Shifting the density of five strictly correlated atoms on 9 sites of a triangular lattice

A finite lattice model has five atoms, at most one per site. Along two unit vectors at 60°, the sites are A (3,0), B (2,1), C (3,1), D (0,2), E (1,2), F (2,2), G (3,2), H (1,3), J (3,3):

      A
     B C
  D E F G
     H   J

The soft-core pair energy 200/(1 + r⁶/27) is rounded to w = 193, 100, 59, 15, 7, 2 at squared distances r² = 1, 3, 4, 7, 9, 13. For 0 ≤ x ≤ 0.8 the mean occupations are ρ = A 0.3, B 0.5, C 0.4, D 0.9, E 0.7, F 0.5, G 1 − x, H 0.5, J 0.2 + x. A plan is a mixture of configurations (lists of occupied sites) with these means, and V(x) is the least mean repulsion of any plan.

The pair energies are
    B   C   D   E   F   G   H   J
A 193 193  15  59 100  59  15   7
B     193 100 193 193 100 100  15
C          15 100 193 193  59  59
D             193  59   7 100   2
E                 193  59 193  15
F                     193 193 100
G                         100 193
H                              59

Lower bounds. For a potential u on the sites, let c be the least of repulsion minus summed u over the 126 configurations. Averaging over a plan gives V(x) ≥ c + Σ u_i ρ_i(x), a line of slope u_J − u_G. Each u below is optimal at the stated x, and a configuration that attains c is in brackets.
1. At x = 0, u = (0, 309, 268, 110, 361, 446, 353, 260, 77) has c = 937 − 1270 = −333 (ADEFG) and Σuρ = 1334.8 − 276x, so V ≥ 1001.8 − 276x.
2. At x = 0.8, u = (0, 312, 186, 121, 405, 405, 227, 271, 36) has c = 743 − 967 = −224 (ADEFJ) and Σuρ = 1195 − 191x, so V ≥ 971 − 191x.
3. Lines 1 and 2 cross at x ≈ 0.36, where u = (0, 309, 219, 148, 399, 435, 293, 298, 66) has c = 937 − 1275 = −338 (ADEFG) and Σuρ = 1327.3 − 227x, so V ≥ 989.3 − 227x.
4. Lines 1 and 3 cross at x ≈ 0.26, where u = (0, 309, 257, 110, 361, 435, 331, 260, 66) has c = 937 − 1237 = −300 (ADEFG) and Σuρ = 1300.7 − 265x, so V ≥ 1000.7 − 265x.
5. Lines 2 and 3 cross at x ≈ 0.51, where u = (0, 279, 186, 118, 369, 405, 260, 268, 66) has c = 937 − 1152 = −215 (ADEFG) and Σuρ = 1188.1 − 194x, so V ≥ 973.1 − 194x.
6. Lines 3 and 5 cross at x ≈ 0.49, where u = (0, 309, 216, 148, 399, 435, 290, 298, 66) has c = 937 − 1272 = −335 (ADEFG) and Σuρ = 1323.1 − 224x, so V ≥ 988.1 − 224x.

Upper bounds. At both ends, and wherever the highest line changes, a plan attains it:
x = 0: 0.3 ADEFG + 0.2 BCDGH + 0.1 BDEGJ + 0.1 BDFGH + 0.1 BEGHJ + 0.1 CDEFG + 0.1 CDEGH costs 0.3·937 + 0.2·967 + 0.1·877 + 0.1·1145 + 0.1·1027 + 0.1·1205 + 0.1·1019 = 1001.8.
Lines 1 and 4, x = 1.1/11 = 0.1: 0.3 ADEFG + 0.2 BCDGH + 0.1 BDEGJ + 0.1 BDFGH + 0.1 BEGHJ + 0.1 CDEFJ + 0.1 CDEGH costs 0.3·937 + 0.2·967 + 0.1·877 + 0.1·1145 + 0.1·1027 + 0.1·929 + 0.1·1019 = 974.2.
Lines 4 and 3, x = 11.4/38 = 0.3: 0.3 ADEFG + 0.2 BCDHJ + 0.1 BDEGJ + 0.1 BDFGH + 0.1 BEGHJ + 0.1 CDEFJ + 0.1 CDEGH costs 0.3·937 + 0.2·702 + 0.1·877 + 0.1·1145 + 0.1·1027 + 0.1·929 + 0.1·1019 = 921.2.
Lines 3 and 6, x = 1.2/3 = 0.4: 0.2 ADEFG + 0.2 BCDHJ + 0.2 CDEFJ + 0.1 ADEGH + 0.1 BDEGJ + 0.1 BDFGH + 0.1 BEGHJ costs 0.2·937 + 0.2·702 + 0.2·929 + 0.1·800 + 0.1·877 + 0.1·1145 + 0.1·1027 = 898.5.
Lines 6 and 5, x = 15/30 = 0.5: 0.2 ADEFG + 0.2 BCDHJ + 0.2 CDEFJ + 0.1 ADEGH + 0.1 BDEGJ + 0.1 BDFHJ + 0.1 BEGHJ costs 0.2·937 + 0.2·702 + 0.2·929 + 0.1·800 + 0.1·877 + 0.1·921 + 0.1·1027 = 876.1.
Lines 5 and 2, x = 2.1/3 = 0.7: 0.2 ADEFJ + 0.2 BCDHJ + 0.2 CDEFJ + 0.1 ADEGH + 0.1 BDEGJ + 0.1 BDFHJ + 0.1 BEGHJ costs 0.2·743 + 0.2·702 + 0.2·929 + 0.1·800 + 0.1·877 + 0.1·921 + 0.1·1027 = 837.3.
x = 0.8: 0.3 ADEFJ + 0.2 BCDHJ + 0.1 BDEGJ + 0.1 BDFHJ + 0.1 BEGHJ + 0.1 CDEFJ + 0.1 CDEHJ costs 0.3·743 + 0.2·702 + 0.1·877 + 0.1·921 + 0.1·1027 + 0.1·929 + 0.1·795 = 818.2.
Mixing neighbouring plans attains it in between, so V is exact throughout. Its greatest sag below its end-to-end chord is 11.75, and relative to that the largest gap was 45% with 2 lines, 15% with 3, 4.9% with 4 and 2.3% with 5.

At a kink two potentials are optimal, so their difference stops a combination of counts n from fluctuating:
x | slope | in every optimal plan
0.1 | −276 → −265 | 2n(G) + n(CFJ) = 3
0.3 | −265 → −227 | n(DEH) − n(CG) = 1
0.4 | −227 → −224 | n(CG) = 1
0.5 | −224 → −194 | n(AJ) = 1
0.7 | −194 → −191 | 12n(E) + 11n(B) + n(DH) − 10n(J) − 11n(G) = 3, and also n(DEHJ) = 3
For any bias b between −265 and −227, V(x) − bx is least at x = 0.3.